The order of the 1s 2ℓ levels of Si¹²⁺

Two electrons move in continuous space around a fixed nucleus of charge 14. In atomic units,
H = p₁²/2 + p₂²/2 − 14/r₁ − 14/r₂ + 1/r₁₂.
Without the repulsion, the lowest ³S, the second ¹S, the lowest ³P° and the lowest ¹P° levels coincide, in the shell 1s 2ℓ. The superscripts 1 and 3 mean symmetry and antisymmetry in the positions of 1 and 2. The mark ° means odd parity. In all these sectors the continuum starts at E∞ = −98, the 1s energy of Si¹³⁺. Prove in which order the levels lie, by enclosing their binding energies B = E∞ − E.

Bounds and intervals are rounded outwards (lower ends down, upper ends up). So are the percentages, which come from the printed intervals.

First-order perturbation theory, which proves no order, starts from B = 24.50 and raises the energies by these amounts:
level | direct repulsion | exchange | B
³S | 2.94 | −0.31 | 21.87
¹S | 2.94 | 0.31 | 21.25
³P° | 3.40 | −0.24 | 21.34
¹P° | 3.40 | 0.24 | 20.86
It suggests the energy order ³S < ³P° < ¹S < ¹P°.

A proof needs an upper bound on one level to fall below a lower bound on another. Bazley's projection replaces 1/r₁₂ by the inverse of the matrix of r₁₂ on j hydrogenic states, which by Cauchy–Schwarz lowers every level. It bounds B for each level and for the next one of its sector:
level | j | B ≤ | next level's B ≤ | exponents of r₁, r₂ in its trial function
³S | 7 | 22.15 | 9.80 | (14, 8.5) (16, 16)
¹S | 10 | 21.99 | 9.80 | (14, 8.5) (27, 27)
³P° | 8 | 21.75 | 9.70 | (14, 8.5) (16, 16)
¹P° | 8 | 21.56 | 9.60 | (14, 8.5) (16, 16)

With ρ the bound on the next level, Temple's inequality E ≥ ⟨H⟩ − σ²/(ρ − ⟨H⟩) turns a function of small variance σ² into a lower bound, and Lehmann's method picks the best one. Rayleigh–Ritz gives the upper bound. The functions are those exponentials times angular factors and polynomials of degree up to Ω in r₁, r₂, r₁₂. Some exponents were tuned beforehand with dozens of terms, which the times leave out. Brackets give the best interval for B so far, Bazley's bound included. A level is refined, up to Ω = 11 or 380 terms, only while its interval overlaps another's, and otherwise keeps its last one.
Ω = 1 (up to 4 terms, 0.04 s): ³S [21.28, 22.15], ¹S [19.02, 21.99], ³P° [21.30, 21.56], ¹P° [20.88, 21.33]. Nothing new is decided.
Ω = 2 (up to 12 terms, 0.1 s): ³S [21.890, 21.951], ¹S [21.27, 21.60], ³P° [21.4120, 21.4173], ¹P° [21.013, 21.034]. In energy, this puts ³S below ¹S, ³P° and ¹P°; ³P° below ¹P°; ¹S below ¹P°.
Ω = 3 (up to 28 terms, 0.1 s): ¹S [21.364, 21.388], ³P° [21.41401, 21.41456]. In energy, this puts ³P° below ¹S.

So the energies obey ³S < ³P° < ¹S < ¹P°. Between neighbours whose order is proved, B falls by 2.1 to 2.5% from ³S to ³P°, 0.12 to 0.24% from ³P° to ¹S and 1.5 to 1.8% from ¹S to ¹P°. First order has every proved pair right. Upper bounds on the energies alone would have put, for example, ¹P° below ¹S at Ω = 1.